Ising model on the hexagonal lattice of chains: how to share the energy among clusters

The infinite hexagonal lattice of chains consists of the integer points (x, y, z), with metric R² = 3x² + 3xy + 3y² + 2z². Each site has a spin σ = ±1, and H = Σ J σᵢσⱼ − Σ h σᵢ, counting each pair once, with couplings labelled by symmetry class.

class | R² | example | pairs per site
1 | 2 | (0,0,0) to (0,0,1) | 1
2 | 3 | (0,0,0) to (1,0,0) | 3

Bound the ground-state energy per site, E₀, for (J₁, J₂, h) = (3, 2, 4), (4, −3, 4) and (3, 2, 8).

With spatial averages M = ⟨σ⟩ and C = ⟨σᵢσⱼ⟩, the energy per site is E = J₁C₁ + 3J₂C₂ − hM. If a cluster's energy ε averages to E over its symmetry images, then E₀ ≥ min ε. Equal shares divide each coefficient by the number of such terms in the cluster. Optimized shares, from a linear program, move weight between terms that are congruent under the lattice's symmetries. Consistent marginals also allow differences of congruent products that are not in H, which average to zero too. Every bound is checked exactly on all states. The clusters need not be nested, and a site's letter also stands for its value.

sites | cluster | terms in M, C₁, C₂ | states up to symmetry
6 | a (0,0,0), b (1,0,0), c (0,1,0), d (0,0,1), e (1,0,1), f (0,1,1) | 6, 3, 6 | 13
9 | a (0,0,0), b (1,0,0), c (0,1,0), d (0,0,1), e (1,0,1), f (0,1,1), g (0,0,2), k (1,0,2), l (0,1,2) | 9, 6, 9 | 74
10 | a (0,0,0), b (1,0,0), c (2,0,0), d (0,1,0), e (1,1,0), f (0,0,1), g (1,0,1), k (2,0,1), l (0,1,1), m (1,1,1) | 10, 5, 14 | 288
14 | a (1,0,0), b (2,0,0), c (0,1,0), d (1,1,0), e (2,1,0), f (0,2,0), g (1,2,0), k (1,0,1), l (2,0,1), m (0,1,1), o (1,1,1), p (2,1,1), r (0,2,1), s (1,2,1) | 14, 7, 24 | 904

The 6-site cluster can be checked by hand. The table below lists its states up to symmetry, with their sums of the terms in M, C₁, C₂, and their energies.
For (3, 2, 4), equal shares for (M, C₁, C₂) are (−2/3, 1, 1), which gives ε₁ ≥ −5.
For (4, −3, 4), equal shares are (−2/3, 4/3, −3/2), which gives ε₂ ≥ −13.
For (3, 2, 8), equal shares are (−4/3, 1, 1), which gives ε₃ ≥ −17/3.

abcdef | sums of its terms | 3ε₁ | 6ε₂ | 3ε₃
++++++ | 6, 3, 6 | 15 | −54 | 3
+++++− | 4, 1, 2 | 1 | −26 | −7
++++−− | 2, −1, 2 | −1 | −34 | −5
+++−−− | 0, −3, 6 | 9 | −78 | 9
++−++− | 2, 3, −2 | −1 | 34 | −5
++−+−+ | 2, −1, −2 | −13 | 2 | −17
++−+−− | 0, 1, −2 | −3 | 26 | −3
++−−−+ | 0, −3, −2 | −15 | −6 | −15
++−−−− | −2, −1, 2 | 7 | −18 | 11
+−−+−− | −2, 3, −2 | 7 | 50 | 11
+−−−+− | −2, −1, −2 | −5 | 18 | −1
+−−−−− | −4, 1, 2 | 17 | 6 | 25
−−−−−− | −6, 3, 6 | 39 | −6 | 51

For (3, 2, 4), take σ = −1 only where y + z ≡ 0 mod 2 (2-site cell). Its moments (M, C₁, C₂) are (0, −1, −1/3), so E₀ ≤ −5. The table gives a lowest state of each cluster under equal shares, and its lower bounds. Gaps, in brackets, are relative to the ordering energy (a uniformly random configuration’s energy minus this one’s), 5. Consistent marginals gain nothing over optimized shares on these clusters. An entry “same” repeats the bound to its left.

sites | lowest state | equal | optimized
6 | ++−−−+ | −5 | same
9 | ++−−−+++− | −49/9 (8.9%) | −5
10 | ++−−+−−++− | −39/7 (11%) | −5
14 | +−−+++−−++−−−+ | −6 (20%) | −5

So E₀ = −5. On 9 sites equal shares pick ++−−−+++−, which, averaged over the cluster's symmetries, gives ⟨d⟩ = −1/3 but ⟨a⟩ = 1/3, although these are congruent.

For (4, −3, 4), take σ = −1 only where z ≡ 0 mod 2 (2-site cell). Its moments are (0, −1, 1), so E₀ ≤ −13. Gaps, in brackets, are relative to the ordering energy, 13. Consistent marginals gain nothing over optimized shares on these clusters.

sites | lowest state | equal | optimized
6 | +++−−− | −13 | same
9 | +++−−−+++ | −43/3 (10%) | −13
10 | +++++−−−−− | −13 | same
14 | +++++++−−−−−−− | −13 | same

So E₀ = −13.

For (3, 2, 8), take σ = −1 only where x − y − z ≡ 0 mod 3 (3-site cell). Its moments are (1/3, −1/3, −1/3), so E₀ ≤ −17/3. Gaps, in brackets, are relative to the ordering energy, 17/3. Consistent marginals gain nothing over optimized shares on these clusters.

sites | lowest state | equal | optimized
6 | ++−+−+ | −17/3 | same
9 | ++−−−+++− | −53/9 (3.9%) | −17/3
10 | ++−−++−++− | −209/35 (5.4%) | −17/3
14 | +−−+++−−+++−−+ | −44/7 (11%) | −17/3

So E₀ = −17/3.

The linear programs for the two largest clusters took 0.2 s on 10 sites and 0.4 s on 14 sites.